How much charge puts FeH²⁶⁺'s 4fφ level at −18?

An electron in ℝ³ has H = −½Δ − λ(26/r_A + 1/r_B) in atomic units, with A and B fixed 0.5 apart. 4fφ is the lowest level with axial angular momentum 3. We enclose the coupling λ at which its energy is −18.

Bounds are rounded outwards (lower ones down, upper ones up), and the denominator ⟨P·WP⟩ is rounded down. Gaps come from the printed bounds.

Put ξ = (r_A+r_B)/0.5, η = (r_B−r_A)/0.5 and ψ = (x+iy)³e^(−1.5ξ)P(ξ,η), with AB along z. Times 2r_Ar_B, the equation becomes LP = λWP, with W = 13.5ξ + 12.5η ≥ 1 and
LP = −(ξ²−1)(P_ξξ − 3P_ξ) − 8ξ(P_ξ − 1.5P) − (1−η²)(P_ηη − 2.25P) + 8ηP_η.
L is symmetric for the weight [(ξ²−1)(1−η²)]³e^(−3ξ), under which ξ and η are independent, with ⟨ξ⟩ = 392/141, ⟨ξ²⟩ = 3559/423, ⟨η²⟩ = 1/9, ⟨η⁴⟩ = 1/33, ⟨η⁶⟩ = 5/429, ⟨η⁸⟩ = 7/1287 and ⟨η¹⁰⟩ = 7/2431.

λ is the lowest eigenvalue of this problem, and Temple's bound needs a floor ρ under the second. The values of 1/λ are the eigenvalues of the attraction relative to −½Δ + 18. For one charge Z they are (1/6)Z times 1/4 (once), 1/5, 1/6, …, from hydrogen's levels at m = 3. By Weyl's inequality, the sum's second is at most A's second plus B's first. So 1/λ₂ ≤ (13/3)(1/5) + (1/6)(1/4), and ρ = 120/109 will do. Adding the two top ones already gives λ ≥ 8/9.

L acts as
L(1) = 2.25 + 12ξ − 2.25η²,
L(η) = 10.25η + 12ξη − 2.25η³,
L(η²) = −2 + 20.25η² + 12ξη² − 2.25η⁴,
L(η³) = −6η + 32.25η³ + 12ξη³ − 2.25η⁵,
so P = 3 + 4η + 3η² + η³ has LP = 0.75 + 36ξ + 35η + 48ξη + 54η² + 36ξη² + 23.25η³ + 12ξη³ − 6.75η⁴ − 2.25η⁵ and WP = 40.5ξ + 37.5η + 54ξη + 50η² + 40.5ξη² + 37.5η³ + 13.5ξη³ + 12.5η⁴.
Then ⟨P·LP⟩/⟨P·WP⟩ ≈ 488.011/544.917, the mean, is between 0.8955 and 0.8956, so λ ≤ 0.8956. The residual f = LP − 0.9WP is
0.75 − 0.45ξ + 1.25η − 0.6ξη + 9η² − 0.45ξη² − 10.5η³ − 0.15ξη³ − 18η⁴ − 2.25η⁵.
Averaged over η, f² is about 2.554 − 0.9401ξ + 0.2994ξ², and its exact coefficients give ⟨f²⟩ ≤ 2.46. The variance is at most ⟨f²/W⟩/⟨P·WP⟩, and W ≥ 1 puts that under 2.46/(1×544.917) ≤ 0.00452. Temple's bound, mean − variance/(ρ − mean), is λ ≥ 0.8955 − 0.00452/(120/109 − 0.8956) ≥ 0.873, still short of 8/9.

Goerisch's device recovers what W ≥ 1 wastes: for any polynomial w, ⟨f²/W⟩ ≤ 2⟨fw⟩ − ⟨Ww²⟩ + ⟨(f−Ww)²⟩/1. From 2.46 at w = 0, the best w of degrees (0,1) in ξ and η gives 0.969 (λ ≥ 0.8868), (1,2) gives 0.833 (λ ≥ 0.8880), (1,4) gives 0.106 (λ ≥ 0.8945), (2,6) gives 0.0751 (λ ≥ 0.8948) and (4,8) gives 0.0668 (λ ≥ 0.8949).

At w = 0, dropping any term but the 3 from 3 + 4η + 3η² + η³ leaves only λ ≤ 0.941 without 4η, [0.188, 0.903] without 3η² and [0.795, 0.897] without η³.

Lehmann's method maximizes Temple's bound over all P of given degrees in ξ and η, still with ρ = 120/109. The small w has the same degrees as P, and the large w, which the gap refers to, one more in ξ and two more in η. Each row raises whichever degree turns out to help more.
degrees | λ ≥ (small w) | λ ≥ (large w) | λ ≤ | gap/λ | time
(0,0) | none | 0.811 | 0.943 | 15% | 2 ms
(0,1) | 0.732 | 0.886 | 0.902 | 1.8% | 5 ms
(0,2) | 0.8753 | 0.8939 | 0.8958 | 0.21% | 7 ms
(0,3) | 0.89312 | 0.89514 | 0.89536 | 0.025% | 9 ms
(0,4) | 0.894699 | 0.895252 | 0.895337 | 0.0095% | 10 ms
(1,4) | 0.895245 | 0.895310 | 0.895325 | 0.0017% | 40 ms
(2,4) | 0.8952929 | 0.8953186 | 0.8953240 | 0.00060% | 90 ms
(2,5) | 0.8953139 | 0.8953215 | 0.8953236 | 0.00023% | 0.1 s
(3,5) | 0.89532118 | 0.89532300 | 0.89532349 | 5.5×10⁻⁵% | 0.3 s

By scaling, charges 26 and 1 at the distance 0.5λ have the energy (−18)/λ². By the virial theorem, distance times energy falls as they part, so FeH²⁶⁺ at 0.5 has 4fφ below (−18)/0.895324 ≤ −20.10.